A one-dimensional cluster ABCD with contact forces

The real line holds one particle A of mass 4, one particle B of mass 1, one particle C of mass 1 and one particle D of mass 1. H = Σpᵢ²/2mᵢ + Σgᵢⱼδ(xᵢ − xⱼ) over six pairs (ħ = 1), where g(AB) = −4, g(AC) = 1, g(AD) = −3, g(BC) = −4, g(BD) = −2 and g(CD) = −1. Is ABCD stable, and where is the bottom E of its spectrum?

Decimal bounds, including those on the margin of stability, are rounded outwards (lower ones down, upper ones up). Percentages come from the printed bounds.

A pair of reduced mass μ has the cusp exp(−κ|x|), with κ = −μg: κ(AB) = 4 × 4/5 = 16/5, κ(AC) = −1 × 4/5 = −4/5, κ(AD) = 3 × 4/5 = 12/5, κ(BC) = 4 × 1/2 = 2, κ(BD) = 2 × 1/2 = 1 and κ(CD) = 1 × 1/2 = 1/2. So AB is bound at −½ × 16/5 × 4 = −32/5, AD is bound at −½ × 12/5 × 3 = −18/5, BC is bound at −½ × 2 × 4 = −4, BD is bound at −½ × 1 × 2 = −1 and CD is bound at −½ × 1/2 × 1 = −1/4.

Hall–Post: the internal kinetic energy is the sum of the pairs' relative ones with weights (mᵢ + mⱼ)/7, and each weight divides that pair's energy. Dropping the AC repulsion leaves E ≥ −(32/5)/(5/7) − (18/5)/(5/7) − 4/(2/7) − 1/(2/7) − (1/4)/(2/7) = −259/8 = −32.3750.

Barta: E is at least the least Hψ/ψ of any positive ψ. The product ψ of the six cusps cancels every δ, and decays in each gap at the rate a = Σκ of the pairs spanning it. With vᵢ = −∂ᵢ ln ψ/mᵢ, the twelve orderings up to reflection have
ordering | a | v | Hψ/ψ = −Σ½mv² | probability, rounded to sum to 1
ABCD | 24/5, 23/5, 39/10 | −6/5, 1/5, 7/10, 39/10 | −43/4 | 0.0586
ABDC | 24/5, 23/5, 17/10 | −6/5, 1/5, 29/10, 17/10 | −171/20 | 0.1344
ACBD | 24/5, 81/10, 39/10 | −6/5, −33/10, 21/5, 39/10 | −99/4 | 0.0333
ACDB | 24/5, 81/10, 31/5 | −6/5, −33/10, 19/10, 31/5 | −587/20 | 0.0209
ADBC | 24/5, 39/10, 17/10 | −6/5, 9/10, 11/5, 17/10 | −143/20 | 0.1585
ADCB | 24/5, 39/10, 31/5 | −6/5, 9/10, −23/10, 31/5 | −503/20 | 0.0434
BACD | 31/5, 23/5, 39/10 | −31/5, 2/5, 7/10, 39/10 | −2739/100 | 0.0453
BADC | 31/5, 23/5, 17/10 | −31/5, 2/5, 29/10, 17/10 | −2519/100 | 0.1040
BCAD | 31/5, 39/10, 39/10 | −31/5, 23/10, 0, 39/10 | −2947/100 | 0.0535
BDAC | 31/5, 81/10, 17/10 | −31/5, −19/10, 8/5, 17/10 | −2759/100 | 0.0591
CABD | 17/10, 81/10, 39/10 | −17/10, −8/5, 21/5, 39/10 | −2299/100 | 0.0939
CBAD | 17/10, 39/10, 39/10 | −17/10, −11/5, 0, 39/10 | −1147/100 | 0.1951
The least value, in BCAD, proves E ≥ −2947/100 = −29.4700. The probabilities go as 1/Πa, and averaging with their unrounded values gives E ≤ −16.9073.

The v need not be a gradient. Squaring ∂ᵢ + mᵢvᵢ proves E ≥ −max Σ½mv² whenever the separation speeds of two neighbours, before and after their exchange, add up to at least −2g: 8 for AB, −2 for AC, 6 for AD, 8 for BC, 4 for BD and 2 for CD. The optimum rounds to this, with v reversed and negated in mirror images.
ordering | v | Σ½mv²
ABCD | −1.82, 0.68, 2.23, 4.39 | 18.9785
ABDC | −1.94, 1.17, 3.37, 3.21 | 19.04215
ACBD | −0.94, −3.21, 3.24, 3.7 | 19.01305
ACDB | −0.84, −2.99, 1.39, 4.93 | 18.99975
ADBC | −1.85, 0.69, 2.49, 4.21 | 19.04515
ADCB | −1.39, 1.34, −1.04, 5.24 | 19.0316
BACD | −5.15, 0.35, 0.47, 3.28 | 18.9959
BADC | −4.94, −0.05, 2.98, 2.17 | 19.00145
BCAD | −4.87, 2.03, −0.09, 3.18 | 18.9913
BDAC | −5.12, −1.65, 1.32, 1.47 | 19.0337
CABD | −1.68, −1.41, 3.41, 3.94 | 18.96325
CBAD | −3.71, −2.61, 0.57, 4.03 | 19.05835
In CBAD, for instance, CB has 1.1 + 6.9 = 8 with BCAD, BA has 3.18 + 4.82 = 8 with CABD and AD has 3.46 + 2.54 = 6 with CBDA. Hence E ≥ −19.05835.

For an upper bound, let the rate in a gap depend freely on the two groups that it separates: a = 5.9 for A–BCD, 5.5 for B–ACD, 2.6 for C–ABD, 3.9 for D–ABC, 5.3 for AB–CD, 7.7 for AC–BD and 4.9 for AD–BC.
ordering | probability | v | Σ½mv² | contacts Σga
ABCD | 0.0665 | −1.475, 0.6, 1.4, 3.9 | 13.12 | −23.6 − 21.2 − 3.9 = −48.7
ABDC | 0.0998 | −1.475, 0.6, 2.7, 2.6 | 11.56 | −23.6 − 10.6 − 2.6 = −36.8
ACBD | 0.0458 | −1.475, −1.8, 3.8, 3.9 | 20.80 | 5.9 − 30.8 − 7.8 = −32.7
ACDB | 0.0325 | −1.475, −1.8, 2.2, 5.5 | 23.52 | 5.9 − 7.7 − 11 = −12.8
ADBC | 0.1079 | −1.475, 1, 2.3, 2.6 | 10.88 | −17.7 − 9.8 − 10.4 = −37.9
ADCB | 0.0510 | −1.475, 1, −0.6, 5.5 | 20.16 | −17.7 − 4.9 − 22 = −44.6
BACD | 0.0714 | −5.5, 0.05, 1.4, 3.9 | 23.72 | −22 + 5.3 − 3.9 = −20.6
BADC | 0.1070 | −5.5, 0.05, 2.7, 2.6 | 22.16 | −22 − 15.9 − 2.6 = −40.5
BCAD | 0.0772 | −5.5, 0.6, 0.25, 3.9 | 23.04 | −22 + 4.9 − 11.7 = −28.8
BDAC | 0.0737 | −5.5, −2.2, 1.275, 2.6 | 24.18 | −11 − 23.1 + 2.6 = −31.5
CABD | 0.1039 | −2.6, −1.275, 3.8, 3.9 | 21.46 | 2.6 − 30.8 − 7.8 = −36
CBAD | 0.1633 | −2.6, −2.3, 0.25, 3.9 | 13.76 | −10.4 − 19.6 − 11.7 = −41.7
The unrounded entries give E ≤ −18.0475, and sums of 3, 8 and 24 such functions give −18.2303, −18.3355 and −18.3697 (0.65 s).

Against E ≤ −18.3697, relative gaps are 76% for Hall–Post, 60% for Barta and 3.5% for the unrounded v, whose bound is −19.0136 (10 ms). Dropping the AC repulsion lowers that to −20.525. Uncertified, the optimum's multipliers (and the trial state) give probability 0.136 (0.157) to CBAD, 0.118 (0.115) to BADC and 0.117 (0.112) to CABD, the trial state's three likeliest orderings, while ⟨δ⟩ is 3.69 (3.62) for AB, 1.25 (1.55) for AC, 2.98 (3.01) for AD, 2.36 (2.18) for BC, 2.31 (2.26) for BD and 1.50 (1.56) for CD.

The same bound on the fragments gives thresholds of at least −13.6421 for C + ABD, at least −10.5790 for D + ABC, −38/5 for AD + BC, −133/20 for AB + CD, at least −6.1840 for A + BCD, at least −3.6764 for B + ACD and −1 for AC + BD. So ABCD is stable, by at least 4.7276, or about 26% of |E|.